Bounds on the spin states of a tetrahedral d⁵ complex

The cluster has eight orbitals and 11 electrons, with model parameters in eV:
- ion A: orbitals xz, yz, xy, z² and x²−y² at ε = −12.6, with xz, yz and xy raised by 1.5; U = 4, J = 0.8
- ligand L: orbitals xz, yz and xy at ε = 0; no interaction
Each atom has Σ εᵢnᵢ + U Σ nᵢ↑nᵢ↓, plus Kanamori's (U − 5J/2)nᵢnⱼ − 2J Sᵢ·Sⱼ + J(c†ᵢ↑c†ᵢ↓cⱼ↓cⱼ↑ + h.c.) for each pair of its orbitals. The hopping −t Σσ (c†ᵢσ cⱼσ + h.c.) has t = 1.5 for A(xz)–L(xz), A(yz)–L(yz) and A(xy)–L(xy). Ligand orbitals are named after the d orbitals whose symmetry they share.

E(S) is this finite model's lowest energy with total spin S, measured from −42.5 eV, the rounded minimum without hopping. Which spin is lowest, and how much of the Hilbert space does a proof need?

Bounds are rounded outwards (lower ones down, upper ones up, after a tiny safety margin that can shift even round values). Unless stated otherwise, differences and percentages come from the printed numbers, and those marked ≤ are rounded up.

Write n(s) for an atom with n electrons and spin s. The atomic multiplets used below are
- A: 5(5/2) at −42.5; 5(3/2) at −39.4; 5(1/2) at −38.039; 6(2) at −41.5 and −40; 6(1) at −39.311 and −38.3; 6(0) at −37.711; 7(3/2) at −38.9 and −37.4; 7(1/2) at −36.5 and −35.593
- L: 0 for any filling

Sort the states of spin S into classes by the multiplet on each atom. If a state's parts have lengths xₖ, then ⟨H⟩ ≥ Σ fₖxₖ² − 2Σ τₖₗxₖxₗ, where fₖ is class k's atomic energy and τₖₗ, for l < k, is the norm of the hopping between two classes. So this comparison matrix's lowest eigenvalue bounds E(S) from below. H also conserves the parity of the electron count in each of {A(xz), L(xz)}, {A(yz), L(yz)}, {A(xy), L(xy)}, A(z²) and A(x²−y²), so each parity sector can have its own matrix, and E(S) is at least the least of their bounds. Numerically a lowest state lies in (even, odd, even, even, even) for S = 1/2, (odd, even, odd, odd, even) for S = 3/2 and (odd, odd, odd, odd, odd) for S = 5/2. There the matrix has 33 classes for S = 1/2, 15 classes for S = 3/2 and four classes for S = 5/2, of which the table lists the main ones.

class | A L | f | τ to earlier rows, S = 1/2 | τ to earlier rows, S = 3/2 | τ to earlier rows, S = 5/2 | x² at the bound, S = 5/2 | true weight
1 | 5(5/2) 6(0) | 0 | no such state | no such state | – | 0.598 | 0.598
2 | 6(2) 5(1/2) | 1 | no such state | – | no such state | – | –
3 | 6(2) 5(1/2) | 2.5 | no such state | no such state | 2.60 to 1 | 0.352 | 0.352
4 | 5(3/2) 6(0) | 3.1 | no such state | 1.63 to 2 | no such state | – | –
5 | 6(1) 5(1/2) | 3.189 | – | no such state | no such state | – | –
6 | 7(3/2) 4(1) | 3.6 | 2.36 to 5 | no such state | no such state | – | –
7 | 6(1) 5(1/2) | 4.2 | no such state | 1.93 to 4 | no such state | – | –
8 | 5(1/2) 6(0) | 4.461 | 2.52 to 5 | no such state | no such state | – | –
9 | 6(0) 5(1/2) | 4.789 | 1.88 to 8 | no such state | no such state | – | –
10 | 7(3/2) 4(0) | 5.1 | no such state | 2.37 to 2, 1.50 to 7 | no such state | – | –
11 | 7(3/2) 4(1) | 5.1 | no such state | 1.30 to 2, 1.68 to 7 | no such state | – | –
12 | 7(1/2) 4(0) | 6 | 1.98 to 5, 1.70 to 9 | no such state | no such state | – | –
13 | 7(1/2) 4(1) | 6 | 0.886 to 5, 2.66 to 9 | no such state | no such state | – | –
14 | 7(1/2) 4(0) | 6.907 | 1.64 to 5, 1.10 to 9 | no such state | no such state | – | –
the rest | … | … | … | … | … | 0.050 | 0.050

With their entries unrounded, the whole matrices' lowest eigenvalues are at least −2.4174, −2.0884 and −1.9938. Next, keep all states below a cut in f. Alone they give an upper bound. Keeping their coupling to the rest, whose own block is replaced by floors from its comparison matrix, gives a lower bound. For S = 5/2 the cuts keep 1, 16, 37, 49 and 56 of 56 states. The last row is a verified diagonalization, and the others took 3.1 s in all.

method | E(1/2) | E(3/2) | E(5/2)
classes by charge alone | ≥ −2.576 | ≥ −2.971 | ≥ −2.872
classes by multiplet | ≥ −2.689 | ≥ −2.229 | ≥ −1.994
classes by multiplet and parity | ≥ −2.418 | ≥ −2.089 | ≥ −1.994
cut at 1 eV | ≥ −2.418 | ≥ −2.089 | [−1.994, 0.001]
cut at 3 eV | ≥ −2.418 | [−2.089, 1.001] | [−1.994, −1.633]
cut at 6 eV | [−2.389, −0.035] | [−1.830, −1.320] | [−1.994, −1.633]
cut at 10 eV | [−1.602, −1.377] | [−1.617, −1.425] | [−1.994, −1.972]
cut at 16 eV | [−1.567, −1.510] | [−1.602, −1.595] | [−1.994, −1.993]
all states | [−1.5633, −1.5632] | [−1.6019, −1.6018] | [−1.9938, −1.9937]

For S = 5/2 the multiplet bound in the sector shown is tight to 10⁻⁶ eV before rounding. Finer classes needn't help: for S = 1/2, splitting the charge classes by multiplet lowers the bound. The ground state is a sextet, and the quartet is 391.8 to 392.0 meV higher. Given its upper bound, the rows down to the cut at 10 eV already exclude the other spins shown. Comparing the bounds by multiplet and parity with each other would wrongly favour S = 1/2.

With every hopping scaled, the bound by multiplet and parity and a numerical eigenvector give these brackets.

factor | E(1/2) | E(3/2) | E(5/2) | width/|E(5/2)|
0.25 | [2.450, 2.481] | [0.8039, 0.8094] | [−0.16353, −0.16352] | ≤0.01%
0.5 | [1.105, 1.300] | [0.190, 0.260] | [−0.60541, −0.60540] | ≤0.01%
1.5 | [−6.427, −4.749] | [−5.041, −3.978] | [−3.72999, −3.72998] | ≤0.01%
2 | [−10.639, −8.103] | [−8.248, −6.582] | [−5.64035, −5.64034] | ≤0.01%